The order of the low levels of LiHe₂H⁶⁺ (centred triangle, R = 1.25 bohr)

Two electrons move in the continuum around fixed nuclei: He(1), He(2) and H form an equilateral triangle, at a distance R from Li at its centre, where R = 1.25. In atomic units Ĥ = h₁ + h₂ + 1/r₁₂, with h = −∇²/2 − 3/r_Li − 2/r_He(1) − 2/r_He(2) − 1/r_H. Energies omit the nuclear repulsion, 3/1.25 + 2·6/1.25 + 2·2/2.165 + 4/2.165 ≈ 15.695. The point group is C2v, with Li at (0, 0, 0.16), He(1) at (0, 1.08, −0.47), He(2) at (0, −1.08, −0.47) and H at (0, 0, 1.41). Levels are numbered 1¹A₁, 2¹A₁, … in each sector. How much of their order can be proved?

Bounds are rounded outwards (lower ones down, upper ones up). Gaps come from the printed numbers.

The states of h below −1.57 are counted by the eigenvalues above 1 of its Birman–Schwinger kernel. Expanding that in 2024 Sturmians, with a bound on the rest, shows that eigenvalue number 29 is at most 0.972, so there are only 28: 12×a₁ + 7×b₂ + 6×b₁ + 3×a₂. Gaussian orbitals |i⟩ approximate those, and 2×b₁ + 4×a₁ + 2×b₂ + a₂ more allow for correlation. Bounds on their residuals prove h ≥ Σ eᵢ|i⟩⟨i| − 1.57(1 − P), where P projects on all 37. These are the main ones used below, with their radius about the centre of charge, their mean inverse distance from each kind of centre (which shows where they sit) and their e:

orbital | √⟨r²⟩ | ⟨1/r_Li⟩ | ⟨1/r_He(1)⟩ | ⟨1/r_H⟩ | e
1a₁ | 0.599 | 2.96 | 0.83 | 0.78 | −8.538
1b₂ | 1.23 | 0.92 | 1.33 | 0.52 | −5.732
2a₁ | 1.26 | 1.11 | 1.26 | 0.56 | −5.436
3a₁ | 1.42 | 1.07 | 0.64 | 1.21 | −4.372
1b₁ | 1.3 | 1.02 | 0.69 | 0.62 | −4.254
4a₁ | 1.6 | 0.77 | 0.76 | 0.65 | −3.451
2b₂ | 1.5 | 0.84 | 0.76 | 0.69 | −3.425
1a₂ | 1.8 | 0.66 | 0.66 | 0.47 | −2.981
5a₁ | 1.8 | 0.69 | 0.59 | 0.71 | −2.940
2b₁ | 1.9 | 0.65 | 0.55 | 0.61 | −2.810
3b₂ | 2.3 | 0.61 | 0.60 | 0.44 | −2.728

Without repulsion a configuration has its bare energy, the sum of its e. A state with an electron outside P is only known to lie above −8.538 − 1.57 = −10.108, a ceiling on every bound from these orbitals. Bazley's projection restores part of the repulsion: by Cauchy–Schwarz, 1/r₁₂ is at least the operator that is (Q r₁₂ Q)⁻¹ on a set Q of configurations and 0 elsewhere, so that replacement lowers every level. Here Q holds all 1369 products, and the true Ĥ in the same space gives upper bounds (41 s). Each gap is relative to the level's distance below the one-electron ion at −8.534.

level | leading configuration (uncertified) | its bare energy | lower | upper | gap
1¹A₁ | (1a₁)² 96% | −8.538 − 8.538 = −17.076 | −15.520 | −15.375 | 2.1%
1³B₂ | 1a₁ 1b₂ 99% | −8.538 − 5.732 = −14.270 | −13.488 | −13.461 | 0.55%
1¹B₂ | 1a₁ 1b₂ 98% | −8.538 − 5.732 = −14.270 | −13.366 | −13.312 | 1.1%
1³A₁ | 1a₁ 2a₁ 99% | −8.538 − 5.436 = −13.974 | −13.194 | −13.166 | 0.60%
2¹A₁ | 1a₁ 2a₁ 95% | −8.538 − 5.436 = −13.974 | −13.007 | −12.915 | 2.1%
2³A₁ | 1a₁ 3a₁ 98% | −8.538 − 4.372 = −12.910 | −12.138 | −12.113 | 0.70%
3¹A₁ | 1a₁ 3a₁ 95% | −8.538 − 4.372 = −12.910 | −12.004 | −11.933 | 2.1%
1³B₁ | 1a₁ 1b₁ 98% | −8.538 − 4.254 = −12.792 | −11.976 | −11.951 | 0.73%
1¹B₁ | 1a₁ 1b₁ 96% | −8.538 − 4.254 = −12.792 | −11.865 | −11.812 | 1.6%
3³A₁ | 1a₁ 4a₁ 98% | −8.538 − 3.451 = −11.989 | −11.327 | −11.302 | 0.90%
4¹A₁ | 1a₁ 4a₁ 94% | −8.538 − 3.451 = −11.989 | −11.304 | −11.268 | 1.3%
2³B₂ | 1a₁ 2b₂ 97% | −8.538 − 3.425 = −11.963 | −11.258 | −11.227 | 1.2%
2¹B₂ | 1a₁ 2b₂ 93% | −8.538 − 3.425 = −11.963 | −11.223 | −11.175 | 1.8%
1³A₂ | 1a₁ 1a₂ 98% | −8.538 − 2.981 = −11.519 | −10.916 | −10.894 | 0.93%
1¹A₂ | 1a₁ 1a₂ 97% | −8.538 − 2.981 = −11.519 | −10.909 | −10.885 | 1.0%
4³A₁ | 1a₁ 5a₁ 96% | −8.538 − 2.940 = −11.478 | −10.880 | −10.852 | 1.2%
5¹A₁ | 1a₁ 5a₁ 93% | −8.538 − 2.940 = −11.478 | −10.874 | −10.842 | 1.4%
2³B₁ | 1a₁ 2b₁ 97% | −8.538 − 2.810 = −11.348 | −10.762 | −10.739 | 1.0%
3³B₂ | 1a₁ 3b₂ 94% | −8.538 − 2.728 = −11.266 | −10.757 | −10.729 | 1.3%
2¹B₁ | 1a₁ 2b₁ 96% | −8.538 − 2.810 = −11.348 | −10.754 | −10.728 | 1.2%

The same calculation puts every other level at −10.724 or above, so exactly 10·1 + 10·3 = 40 states lie lower, counting each level's spin and spatial degeneracy. The proved order is 1¹A₁ < 1³B₂ < 1¹B₂ < 1³A₁ < 2¹A₁ < 2³A₁ < {3¹A₁, 1³B₁} < 1¹B₁ < {3³A₁, 4¹A₁} < 2³B₂ < 2¹B₂ < {1³A₂, 1¹A₂} < {4³A₁, 5¹A₁} < {2³B₁, 3³B₂, 2¹B₁}, with overlapping enclosures in braces.

Separate Temple–Lehmann bounds with correlated Gaussians narrow 1¹A₁ to [−15.3868302, −15.3867954], 1³B₂ to [−13.4627620, −13.4627076] and 1¹B₂ to [−13.3183574, −13.3182908].

Where one configuration makes up at least half of both a triplet and a singlet of the same symmetry, the best of these enclosures test Hund's rule. The means are those of the pure configuration in each spin:

configuration | levels | ⟨r₁₂⟩ | ⟨1/r₁₂⟩ | singlet − triplet | lower level
1a₁ 1b₂ | 1³B₂, 1¹B₂ | 1.39, 1.23 | 0.819, 1.00 | [0.1443502, 0.1444712] | triplet
1a₁ 2a₁ | 1³A₁, 2¹A₁ | 1.39, 1.27 | 0.816, 1.08 | [0.159, 0.279] | triplet
1a₁ 3a₁ | 2³A₁, 3¹A₁ | 1.42, 1.33 | 0.817, 1.03 | [0.109, 0.205] | triplet
1a₁ 1b₁ | 1³B₁, 1¹B₁ | 1.35, 1.21 | 0.871, 1.06 | [0.086, 0.164] | triplet
1a₁ 4a₁ | 3³A₁, 4¹A₁ | 1.63, 1.61 | 0.706, 0.769 | [−0.002, 0.059] | undecided
1a₁ 2b₂ | 2³B₂, 2¹B₂ | 1.54, 1.50 | 0.763, 0.858 | [0.004, 0.083] | triplet
1a₁ 1a₂ | 1³A₂, 1¹A₂ | 1.78, 1.77 | 0.646, 0.667 | [−0.015, 0.031] | undecided
1a₁ 5a₁ | 4³A₁, 5¹A₁ | 1.78, 1.77 | 0.648, 0.678 | [−0.022, 0.038] | undecided
1a₁ 2b₁ | 2³B₁, 2¹B₁ | 1.83, 1.82 | 0.632, 0.654 | [−0.015, 0.034] | undecided